Ground state of a quantum tree with five Dirichlet ends

The wires are AB, AD, DG, EF, EH, LM, DO, IO of length 1; BC, BE, GI, GJ, IK, JL, AO, JO, LO of length 2. On each, the Hamiltonian is −d²/dx². At an end marked O, ψ = 0. At the vertices A to M, ψ is continuous and its outgoing slopes add up to zero. Bound the lowest level λ₁.

Bounds are rounded outwards (lower ones down, upper ones up), and the tabulated energies are rounded up. Gaps come from the printed bounds.

The total length is 26, and cutting AB, BC, BE, EF, EH, IK or LM would isolate a part from O, so rearrangement onto an interval with one free end gives λ₁ ≥ π²/2704 ≥ 0.00365.

The torsion function w solves −w″ = 1. Its vertex values, named after the vertices, obey Σ(own − neighbour's)/ℓ = Σℓ/2, summed over a vertex's wires, of lengths ℓ:

5A − 2B − 2D = 4
−2A + 4B − C − E = 5
−B + C = 2
−2A + 6D − 2G = 3
−B + 5E − 2F − 2H = 4
−2E + 2F = 1
−2D + 4G − I − J = 5
−2E + 2H = 1
−G + 4I − K = 5
−G + 3J − L = 6
−I + K = 2
−J + 4L − 2M = 5
−2L + 2M = 1

So (A, B, C, D, E, F, G, H, I, J, K, L, M) = (448, 747, 839, 281, 1023, 1046, 326, 1046, 216, 296, 308, 286, 309)/46.

wire | ℓ | w, with x from the first end | maximum | ∫w | ∫w²
AB | 1 | 224/23 + 7x − x²/2 | 747/46 at B | 13.07 | 174.4
AD | 1 | 224/23 − 72x/23 − x²/2 | 224/23 at A | 8.01 | 65.2
BC | 2 | 747/46 + 2x − x²/2 | 839/46 at C | 35.14 | 618.3
BE | 2 | 747/46 + 4x − x²/2 | 1023/46 at E | 39.14 | 772.2
DG | 1 | 281/46 + 34x/23 − x²/2 | 163/23 at G | 6.68 | 44.7
EF | 1 | 1023/46 + x − x²/2 | 523/23 at F | 22.57 | 509.5
EH | 1 | 1023/46 + x − x²/2 | 523/23 at H | 22.57 | 509.5
GI | 2 | 163/23 − 9x/46 − x²/2 | 163/23 at G | 12.45 | 78.5
GJ | 2 | 163/23 + 31x/46 − x²/2 | 7.314 at x = 31/46 | 14.19 | 100.8
IK | 2 | 108/23 + 2x − x²/2 | 154/23 at K | 12.06 | 73.4
JL | 2 | 148/23 + 41x/46 − x²/2 | 6.832 at x = 41/46 | 13.32 | 88.7
LM | 1 | 143/23 + x − x²/2 | 309/46 at M | 6.55 | 42.9
AO | 2 | 224/23 − 89x/23 − x²/2 | 224/23 at A | 10.41 | 70.0
DO | 1 | 281/46 − 129x/23 − x²/2 | 281/46 at D | 3.14 | 13.0
IO | 1 | 108/23 − 193x/46 − x²/2 | 108/23 at I | 2.43 | 7.7
JO | 2 | 148/23 − 51x/23 − x²/2 | 148/23 at J | 7.10 | 32.2
LO | 2 | 143/23 − 97x/46 − x²/2 | 143/23 at L | 6.88 | 30.2

For a positive function, the least value of −w″/w is a lower bound (Barta), so λ₁ ≥ 1/max w ≥ 0.04397. As a trial state, w gives λ₁ ≤ ∫w/∫w² ≈ 235.7/3231, at most 0.07295.

A bound on λ₂ comes from the trace of the Green function. Between vertices it is the inverse R of the conductance matrix, and 253R has the lower triangle

A: 234
B: 234 487
C: 234 487 993
D: 98 98 98 147
E: 234 487 487 98 993
F: 234 487 487 98 993 1246
G: 60 60 60 90 60 60 210
H: 234 487 487 98 993 993 60 1246
I: 20 20 20 30 20 20 70 20 192
J: 24 24 24 36 24 24 84 24 28 236
K: 20 20 20 30 20 20 70 20 192 28 698
L: 12 12 12 18 12 12 42 12 14 118 14 312
M: 12 12 12 18 12 12 42 12 14 118 14 312 565

Setting ψ = 0 at all vertices lowers no level, and reduces Σ1/λₙ by T = Σℓ(Rᵤᵤ + Rᵤᵥ + Rᵥᵥ)/3 = (955 + 479 + 3934 + 3934 + 447 + 3232 + 3232 + 944 + 1060 + 2164 + 1332 + 1189 + 468 + 147 + 192 + 472 + 624)/759 = 2255/69. It leaves the lowest levels π²/4 and π²/4. So 1/λ₁ ≤ T + 4/π², or λ₁ ≥ 0.03022, and 1/λ₂ ≤ T + 8/π² − 1/0.07295, or λ₂ ≥ 0.0505. That fails to clear 0.07295.

Grounding one more vertex (ψ = 0 there) gives a lowest level of at most λ₂. The new torsion function peaks at 13 for A, 13/2 for B, 13.79 for C, 56/3 for D, 7.332 for E, 9.352 for F, 145/7 for G, 9.352 for H, 89/4 for I, 22.08 for J, 22.55 for K, 45/2 for L and 22.60 for M. With B grounded it has A = 943/487, C = 2, D = 2767/974, E = 6, F = 13/2, G = 2477/487, H = 13/2, I = 1962/487, J = 2744/487, K = 2936/487, L = 2833/487, M = 6153/974 and peaks at F and at H, so Barta gives λ₂ ≥ 0.153.

With more digits, the energy of w is 235.72/3231.3 ≈ 0.072949, and its variance is 26/3231.3 − 0.072949² ≈ 0.0027247. Temple's bound is 0.072949 − 0.0027247/(0.153 − 0.072949), so λ₁ ≥ 0.03891, no better than Barta's 0.04397. Each further step solves −v″ = w and replaces w by v. The table gives its energy and variance, and Temple's bound both with λ₂ ≥ 0.153 and with λ₂ ≥ 0.197, which an exact count of levels proves.

step | upper | variance | lower, with 0.153 | with 0.197 | smaller gap/upper | time so far
1 | 0.07295 | 0.0027247 | 0.03891 | 0.05098 | 30% | <1 ms
2 | 0.059982 | 0.000186 | 0.05798 | 0.05862 | 2.3% | 3 ms
3 | 0.058766 | 1.64×10⁻⁵ | 0.05859 | 0.05864 | 0.21% | 5 ms
4 | 0.0586581 | 1.44×10⁻⁶ | 0.058642 | 0.058647 | 0.019% | 8 ms